A particle in a floor plan of 14 rectangles

A · · · · ·
B C D E F G
H I J K · ·
L M N · · ·

The columns are 4, 1, 3, 1, 2 and 3 wide, and the rows, from the top, 3, 4, 1 and 1 high. Bound the lowest eigenvalue λ of the continuum −∇² in the lettered region, with ψ = 0 on its walls. Which shared edges matter most to the lower bound?

Bounds are rounded outwards (lower ones down, upper ones up). Gaps, losses and percentages come from the printed bounds.

Enlarging the region lowers λ, so the enclosing 14×9 box gives λ ≥ π²(1/196 + 1/81) ≥ 0.1722. Rounding it into a disc of the same area 85 also lowers it (Faber–Krahn), so λ ≥ 2.4048²π/85 ≥ 0.2137. Along a wall-to-wall chord of length ℓ, the kinetic energy is at least π²/ℓ² per unit probability. Summed over the axis-parallel chords through a point, 1/ℓ² is 1/196 + 1/81 = 277/15876 in B; 1/81 + 1/81 = 2/81 in H; 1/81 + 1/64 = 145/5184 in L; 1/196 + 1/36 = 29/882 in C and D; 1/81 + 1/36 = 13/324 in I and J; 1/64 + 1/36 = 25/576 in M and N; and no less in A, E, F, G and K. So λ ≥ 277π²/15876 ≥ 0.1722.

The inscribed 8×6 rectangle BCDHIJLMN gives λ ≤ 25π²/576 ≤ 0.4284. A better trial state mixes the normalized ground states of four rectangles, each extended by zero: u₁ on BCDHIJLMN (8×6, level 0.4284), u₂ on BCDEHIJK (9×5, level 0.5167), u₃ on BCDEFG (14×4, level 0.6673) and u₄ on ABHL (4×9, level 0.7387). Where they overlap, (∫uᵢuⱼ, ∫∇uᵢ·∇uⱼ) is (0.930, 0.369) for u₁u₂; (0.564, 0.184) for u₁u₃; (0.486, 0.135) for u₁u₄; (0.728, 0.325) for u₂u₃; (0.431, 0.106) for u₂u₄; (0.231, 0.0399) for u₃u₄. These are rounded to the safe side, and ψ = 5u₁ + u₂ + u₃ + u₄ has ∫ψ² ≥ 50.58 and ∫|∇ψ|² ≤ 20.4545, so λ ≤ 0.4044.

Hersch's method gives each shared edge its own number p, and adds p∫ψ² over that edge to the energy on one side and −p∫ψ² on the other, which changes nothing in total. Each rectangle then separates into intervals with these Robin coefficients at their ends (∞ at walls), and λ is at least the lowest rectangle's level. The table gives each interval's two coefficients and its ground state, with rounded constants and coordinates measured within the rectangle, and adds up the exact levels, each rounded down.

rectangle | x ends: ground state | y ends: ground state | level ≥
A | (∞, ∞): sin(πx/4) | (−0.57, ∞): sinh(0.522(3−y)) | 0.616 − 0.273 = 0.343
B | (∞, 0.04): sin(0.417x) | (0.32, 0.57): cos(0.405y − 0.67) | 0.173 + 0.164 = 0.337
C | (−0.04, 0.09): cos(0.214x + 0.19) | (0.37, ∞): sin(0.542(4−y)) | 0.045 + 0.294 = 0.339
D | (−0.09, 0.39): sin(0.223(3−x) + 0.52) | (0.36, ∞): sin(0.540(4−y)) | 0.049 + 0.291 = 0.340
E | (−0.39, 0.53): sinh(0.252(1−x) + 0.52) | (0.95, ∞): sin(0.638(4−y)) | −0.064 + 0.406 = 0.342
F | (−0.53, 0.57): sinh(0.525(2−x) + 1.6) | (∞, ∞): sin(πy/4) | −0.276 + 0.616 = 0.340
G | (−0.57, ∞): sinh(0.522(3−x)) | (∞, ∞): sin(πy/4) | −0.273 + 0.616 = 0.343
H | (∞, −0.12): sin(0.297x) | (0.92, −0.32): sin(0.504y + 0.50) | 0.087 + 0.253 = 0.340
I | (0.12, 0.06): cos(0.420x − 0.28) | (0.9, −0.37): sin(0.409y + 0.43) | 0.176 + 0.167 = 0.343
J | (−0.06, 0.93): sin(0.347(3−x) + 0.36) | (0.98, −0.36): sin(0.470y + 0.45) | 0.120 + 0.220 = 0.340
K | (−0.93, ∞): sin(0.455(1−x)) | (∞, −0.95): sin(0.385y) | 0.207 + 0.148 = 0.355
L | (∞, −0.09): sin(0.325x) | (∞, −0.92): sin(0.486y) | 0.105 + 0.236 = 0.341
M | (0.09, −0.03): cos(0.237x − 0.36) | (∞, −0.9): sin(0.542y) | 0.056 + 0.294 = 0.350
N | (0.03, ∞): sin(0.542(3−x)) | (∞, −0.98): sin(0.244y) | 0.293 + 0.059 = 0.352

Hence λ ≥ 0.337, set by B. Subdividing tightens this. Each row below uses the optimal p on its grid for the lower bound, and Rayleigh–Ritz with piecewise biquadratic functions for the upper one. Graded parts grow as 1:3:5:… from both ends.

parts per side | numbers p | functions | lower | upper | gap/upper | time
1 | 18 | 37 | 0.340 | 0.365 | 6.8% | 8 ms
2 equal | 92 | 185 | 0.347 | 0.360 | 3.6% | 20 ms
4 equal | 408 | 817 | 0.3524 | 0.3583 | 1.6% | 50 ms
8 equal | 1712 | 3425 | 0.3552 | 0.3579 | 0.75% | 0.2 s
8 graded | 1712 | 3425 | 0.3563 | 0.3577 | 0.39% | 0.1 s
16 graded | 7008 | 14017 | 0.35719 | 0.35757 | 0.11% | 0.9 s

The certificate's 0.337 closes 86% of the gap between Faber–Krahn's 0.2137 and the upper bound 0.35757.

The undivided rectangles give 0.3401 with optimal p. Here one edge at a time is held at p = 0, a plain Neumann cut, and the others are re-optimized.

edge | size of its best p | λ ≥ | loss
J–N | 0.99 | 0.2856 | 0.0545
H–L | 0.92 | 0.2900 | 0.0501
A–B | 0.57 | 0.2922 | 0.0479
D–J | 0.36 | 0.3023 | 0.0378
B–H | 0.32 | 0.3117 | 0.0284
D–E | 0.39 | 0.3124 | 0.0277
E–F | 0.53 | 0.3206 | 0.0195
I–M | 0.90 | 0.3231 | 0.0170
C–I | 0.37 | 0.3273 | 0.0128
C–D | 0.09 | 0.3295 | 0.0106
E–K | 0.95 | 0.3330 | 0.0071
J–K | 0.94 | 0.3339 | 0.0062
B–C | 0.04 | 0.3358 | 0.0043
F–G | 0.57 | 0.3379 | 0.0022

No other edge costs more than the last row.